42 particles with the inverse-cube repulsion 1/r³ in a periodic 2D cell

42 identical classical particles lie in a periodic cell of area 42, which is a 60° rhombus. They and their images interact by v(r) = 1/r³. Enclose e₀, the least value of the energy per particle e.

Bounds, including those on the frustration, are rounded outwards (lower ones down, upper ones up). Gaps come from the printed bounds.

The edges are 6.964, 6.964, and the wave exp(2πik·x) with indices (n₁ n₂) has k² = q/36.373, where q = n₁² + n₂² − n₁n₂. Take Ewald's split v = s + w with s = ∫ exp(−τr²) τ^(1/2) dτ/Γ(3/2) over τ > π, and let a hat denote the Fourier transform. Then e = b + ½ Σ s(r) + ½ Σ m ŵ(k). The first sum is over a particle's partners and images, averaged over particles, and the second over k ≠ 0, with m = |Σ exp(2πik·x)|²/1764. The constant is b = [ŵ(0) − w(0)]/2 = 4.18879. Both sums are nonnegative, so e₀ ≥ 4.188.

A Bravais lattice fits if its reciprocal basis has integer indices with determinant ±42. The best found are:
basis | q | first three r (partners) | ½ Σ s | ½ Σ m ŵ | e, at most
(6 0) (1 7) | 36, 43 | 0.995 (2), 1.087 (2), 1.161 (2) | 0.1732 | 0.1117 | 4.4737
(6 6) (5 −2) | 36, 39 | 0.995 (2), 1.035 (2), 1.252 (2) | 0.1862 | 0.1187 | 4.4937
(6 6) (4 −3) | 36, 37 | 0.995 (2), 1.009 (2), 1.357 (2) | 0.19936 | 0.12575 | 4.5139
(1 6) (7 0) | 31, 49 | 0.923 (2), 1.161 (2), 1.196 (2) | 0.22880 | 0.13943 | 4.558
The best of 304 numerical descents is lower by 0.0011. A particle's nearest partners average 0.29 at 0.97–0.98, 0.57 at 0.99–1.01, 4.57 at 1.03–1.13, 0.14 at 1.18, 0.29 at 1.22–1.23 and 0.14 at 1.31, and its verified energy gives e₀ ≤ 4.4726.

Following Delsarte and Yudin, move a function g(x) = Σ g_k cos(2πk·x)/42 from the first sum to the second. Both stay nonnegative if g lies below s summed over images and g_k ≥ −ŵ(k), and the bound rises by [g₀ − g(0)]/2. Linear programs find g, and Taylor bounds on boxes prove the inequality. Gaps are relative to the 0.284 between b and the upper bound. Unused waves have g_k = 0, so their ½ Σ m ŵ is dropped, which is listed for the best trial on the same scale. The relaxed (dual) optimum can give an unused wave an impossible m ≤ −0.002, and the first with k² < 5.5 is named.
q up to | waves | lower bound | gap | dropped | violated | seconds
12 | 42 | 4.209 | 93% | 39% | m(4 3) = −0.31 | 0.09
21 | 84 | 4.309 | 58% | 37% | m(5 5) = −0.37 | 0.2
39 | 150 | 4.347 | 44% | 28% | m(7 7) = −0.058 | 0.4
81 | 300 | 4.4463 | 9.3% | under 0.1% | m(10 8) = −0.099 | 0.2
121 | 438 | 4.4482 | 8.6% | under 0.1% | m(12 11) = −0.0045 | 0.5
183 | 672 | 4.4483 | 8.6% | under 0.1% | m(15 12) = −0.019 | 0.7
So 4.4483 ≤ e₀ ≤ 4.4726.

Some waves of the best certificate, with m averaged over those related by symmetry (uncertified; 0 means zero within the solvers' tolerance):
indices | number | q | k | ŵ | ŵ + g_k | m, relaxed | m, trial
(1 1) | 6 | 1 | 0.166 | 7.09 | 7.67 | 0 | 3×10⁻⁵
(2 1) | 6 | 3 | 0.287 | 4.35 | 4.79 | 0 | 5×10⁻⁵
(2 2) | 6 | 4 | 0.332 | 3.58 | 3.95 | 0 | 4×10⁻⁵
(5 3) | 12 | 19 | 0.723 | 0.437 | 0.365 | 0 | 0.00042
(5 4) | 12 | 21 | 0.760 | 0.344 | 0.254 | 0 | 0.00077
(5 5) | 6 | 25 | 0.829 | 0.216 | 0.114 | 0 | 0.0021
(6 3) | 6 | 27 | 0.862 | 0.173 | 0.0836 | 0 | 0.0027
(6 4) | 12 | 28 | 0.877 | 0.154 | 0.0654 | 0 | 0.0036
(6 5) | 12 | 31 | 0.923 | 0.111 | 0.026 | 0 | 0.012
(6 6) | 6 | 36 | 0.995 | 0.0644 | 0.00054 | 0 | 0.023
(7 4) | 12 | 37 | 1.009 | 0.0578 | 0.0016 | 0 | 0.012
(7 5) | 12 | 39 | 1.035 | 0.0468 | 0 | 0.12 | 0.019
(7 6) | 12 | 43 | 1.087 | 0.0307 | 0 | 0.37 | 0.42
(8 4) | 6 | 48 | 1.149 | 0.0183 | 0 | 0.025 | 0.0060
(7 7) | 6 | 49 | 1.161 | 0.0165 | 0.0070 | 0 | 0.0060
(8 5) | 12 | 49 | 1.161 | 0.0165 | 0.0024 | 0 | 0.0046
(8 6) | 12 | 52 | 1.196 | 0.0122 | 0.0068 | 0 | 0.0035
(8 7) | 12 | 57 | 1.252 | 0.00733 | 0.014 | 0 | 0.0022
(9 5) | 12 | 61 | 1.295 | 0.00491 | 0.0070 | 0 | 0.0023
(9 6) | 12 | 63 | 1.316 | 0.00403 | 0.011 | 0 | 0.0028
Over all waves, and from unrounded values, the trial's ½ Σ (ŵ + g_k) m is 61% of the gap, with 8% from (6 5), and its pairs' s − g is the rest.

The infinite triangular crystal has e = 4.4464. This cell provably frustrates it, by between 0.0019 and 0.027 per particle.